Three qubits, and two modes with longitudinal and rotating-wave coupling

With Pauli matrices X, Y, Z and untruncated oscillators a and b, in units of a's quantum,
H = 0.25(Z₁ + Z₂ + Z₃) + a†a + 1.5b†b + 0.5(Z₁ + Z₂ + Z₃)(a + a†) + [(0.6(X₁ − X₂ + X₃) − 0.6i(Y₁ − Y₂ + Y₃))b† + h.c.].
Bound the ground energy E from below, by sums of squares and by constraints on the ground state's moments.

Bounds are rounded outwards (lower ones down, upper ones up). Gaps and percentages come from the printed numbers, unless stated otherwise.

H is real and commutes with Z₁Z₂Z₃(−1)^(b†b) and the relabelling (3 → 1, 1 → 3). A Ritz state with up to 16 quanta gives E ≤ −3.04835, which is S ≈ 2.30 below the uncoupled level at −0.750. Dropping the squares A†A with A = 0.5(Z₁ + Z₂ + Z₃) + a and 1.5A†A with A = 0.4(X₁ − X₂ + X₃) − 0.4i(Y₁ − Y₂ + Y₃) + b leaves −2.19 − 0.23(Z₁ + Z₂ + Z₃) + 0.48(X₁X₂ + Y₁Y₂ − X₁X₃ − Y₁Y₃ + X₂X₃ + Y₂Y₃) − 0.5(Z₁Z₂ + Z₁Z₃ + Z₂Z₃), so E ≥ −4.3800, a gap of 0.58 S.

Any other squares A†A may be dropped too, if what remains acts on the qubits alone. Letting A combine a, a†, b, b† and qubit operators of the same symmetry gives −3.8983, closing 36% of that gap. Further terms in A, the best pair first, with the runners-up in brackets:
X₂b and X₂b†: −3.6148, 57% closed (in their place, the pair with iY₂b would reach about −3.6148 and that with X₂a −3.6148).
iY₂b and iY₂b†: −3.2203, 87% closed (in their place, the pair with Z₂a would reach about −3.5247 and that with iY₂a −3.5254).
Z₁Z₃a and Z₁Z₃a†: −3.2146, 88% closed (in their place, the pair with Z₁Z₂Z₃a would reach about −3.2175 and that with Z₁X₂Z₃b −3.2181).
(Z₁Z₂a + Z₂Z₃a) and (Z₁Z₂a† + Z₂Z₃a†): −3.1850, 90% closed (in their place, the pair with Z₂a would reach about −3.2097 and that with Z₁Z₂Z₃a −3.2120).
(Z₁a + Z₃a) and (Z₁a† + Z₃a†): −3.1747, 91% closed (in their place, the pair with Z₂a would reach about −3.1790 and that with Z₁X₂Z₃b −3.1841).

Pruned and rounded, such a certificate is H = R + Σ Qᵢⱼvᵢ†vⱼ, with Q positive semidefinite and given by its lower triangle:
v = (Z₁ + Z₃, Z₂, i(X₁Y₂ + Y₂X₃), i(Y₁X₂ + X₂Y₃), Y₁Y₂ + Y₂Y₃, a, a†, X₂b, X₂b†, iY₂b, iY₂b†),
Q = [0.264; 0.223, 0.432; −0.166, −0.219, 0.264; 0.166, 0.217, −0.164, 0.187; −0.002, −0.025, 0.099, −0.004, 0.083; 0.415, 0.307, −0.152, 0.155, 0.024, 0.836; 0.085, 0.193, −0.152, 0.155, −0.024, 0, 0.164; −0.172, −0.322, 0.159, −0.226, −0.025, −0.151, −0.205, 0.329; 0.172, 0.278, −0.159, 0.178, −0.004, 0.205, 0.151, −0.243, 0.201; −0.181, −0.347, 0.423, −0.193, 0.216, −0.14, −0.22, 0.185, −0.214, 0.788; −0.181, −0.253, 0.177, −0.172, 0.02, −0.22, −0.14, 0.214, −0.185, 0.243, 0.182].
Expanding reproduces H's terms with oscillators, for example:
Z₁a: 0.415 + 0.085 = 0.5
Z₂a: 0.307 + 0.193 = 0.5
X₁b: 0.423 + 0.177 = 0.6
iY₁b: 0.226 + 0.178 + 0.216 − 0.02 = 0.6
X₂b: −0.347 − 0.253 = −0.6
iY₂b: −0.322 − 0.278 = −0.6
a†a: 0.836 + 0.164 = 1
b†b: 0.329 + 0.201 + 0.788 + 0.182 = 1.5
iX₁Y₂a: 0.152 − 0.152 = 0
iY₁X₂a: −0.155 + 0.155 = 0
What remains is R = −2.575 + 0.052(Z₁ + Z₃) − 0.104Z₂ + 0.106(X₁X₂ + X₂X₃) + 0.102(Y₁Y₂ + Y₂Y₃) − 0.118(Z₁Z₂ + Z₂Z₃) − 0.528(X₁X₃ + Z₁Z₃) − 0.54Y₁Y₃ + 0.004(Y₁Y₂Z₃ + Z₁Y₂Y₃) + 0.016Y₁Z₂Y₃, whose lowest eigenvalue gives E ≥ −3.343. This short version closes 78% of the first gap.

Allowing every A that is linear in the oscillators is the same as minimizing ⟨H⟩ over moments of degree 2 with all ⟨A†A⟩ ≥ 0, and gives −3.0648. An eigenstate also has ⟨[H, O]⟩ = 0, which that optimum violates. Of the most violated cases, these four gain most, with shares from unrounded bounds:
[H, Z₁a] = −0.5 − 0.5(Z₁Z₂ + Z₁Z₃) − Z₁a − 1.2(X₁ab − X₁b†a) − 1.2i(Y₁ab + Y₁b†a) has the mean 0.049. Imposed alone, it closes 12% of what is left.
[H, Z₂a] = −0.5 − 0.5(Z₁Z₂ + Z₂Z₃) − Z₂a + 1.2(X₂ab − X₂b†a) + 1.2i(Y₂ab + Y₂b†a) has the mean 0.049. Imposed alone, it closes 11% of what is left.
[H, Z₁Z₂a] = −0.5(Z₁ + Z₂) − 0.5Z₁Z₂Z₃ − Z₁Z₂a − 1.2(X₁Z₂ab − X₁Z₂b†a − Z₁X₂ab + Z₁X₂b†a) − 1.2i(Y₁Z₂ab + Y₁Z₂b†a − Z₁Y₂ab − Z₁Y₂b†a) has the mean 0.039. Imposed alone, it closes 3.9% of what is left.
[H, Z₁Z₃a] = −0.5(Z₁ + Z₃) − 0.5Z₁Z₂Z₃ − Z₁Z₃a − 1.2(X₁Z₃ab − X₁Z₃b†a + Z₁X₃ab − Z₁X₃b†a) − 1.2i(Y₁Z₃ab + Y₁Z₃b†a + Z₁Y₃ab + Z₁Y₃b†a) has the mean 0.039. Imposed alone, it closes 3.9% of what is left.
A ground state has ⟨O†[H, O]⟩ ≥ 0 as well, since O cannot lower its energy. The cases that limit the fourth moments are
O = a²: ⟨Z₁a†²a + Z₂a†²a + Z₃a†²a + 2a†²a²⟩ ≤ 0.
O = ab: ⟨0.6(X₁a†b†a − X₂a†b†a + X₃a†b†a) − 0.6i(Y₁a†b†a − Y₂a†b†a + Y₃a†b†a) + 0.5(Z₁a†b†b + Z₂a†b†b + Z₃a†b†b) + 2.5a†b†ab⟩ ≤ 0.
O = b²: ⟨1.2(X₁b†²b − X₂b†²b + X₃b†²b) − 1.2i(Y₁b†²b − Y₂b†²b + Y₃b†²b) + 3b†²b²⟩ ≤ 0.

In the table O runs over the products whose commutator fits the degree, and ⟨Oᵢ†[H, Oⱼ]⟩ is a positive matrix. A row keeps the bound from a subset of its constraints if that came out higher.
constraints | moments | lower bound | gap/S | time
degree 2: squares | 161 | −3.0648 | 0.0072 | 60 ms
and [H, O] | 161 | −3.0619 | 0.0059 | 70 ms
and O†[H, O] | 161 | −3.0619 | 0.0059 | 0.3 s
degree 4: squares alone | 723 | −3.0647 | 0.0071 | 3 s
and O†[H, O] for O = a², ab, b² | 723 | −3.0498 | 6.3e-4 | 2 s
and [H, O] | 723 | −3.04906 | 3.1e-4 | 1 s
and O†[H, O] | 723 | −3.04906* | 3.1e-4 | 20 s
*Proved, but the solver was too inaccurate to tell whether these constraints give more.
Squares of degree 4 alone gain nothing beyond numerical accuracy, as their quartic terms cannot cancel. The solver's residuals are bounded with the ground state's ‖aᵏψ‖ ≤ 1.5ᵏ and ‖bᵏψ‖ ≤ 2.4ᵏ, which follow from taking those powers for O.

With ⟨H⟩ held below the Ritz bound, the sixth row encloses these moments of the equal mixture of ground states:
moment | first row's optimum (uncertified) | proved
⟨Z₁⟩ | 0.293 | [0.28, 0.32]
⟨Z₂⟩ | 0.293 | [0.28, 0.32]
⟨Z₁a⟩ | −0.409 | [−0.40, −0.37]
⟨Z₂a⟩ | −0.409 | [−0.40, −0.37]
⟨X₁b⟩ | −0.561 | [−0.59, −0.54]
⟨iY₁b⟩ | −0.561 | [−0.59, −0.54]
⟨X₂b⟩ | 0.561 | [0.54, 0.59]
⟨iY₂b⟩ | 0.561 | [0.54, 0.59]
⟨a²⟩ | 0.613 | [0.56, 0.60]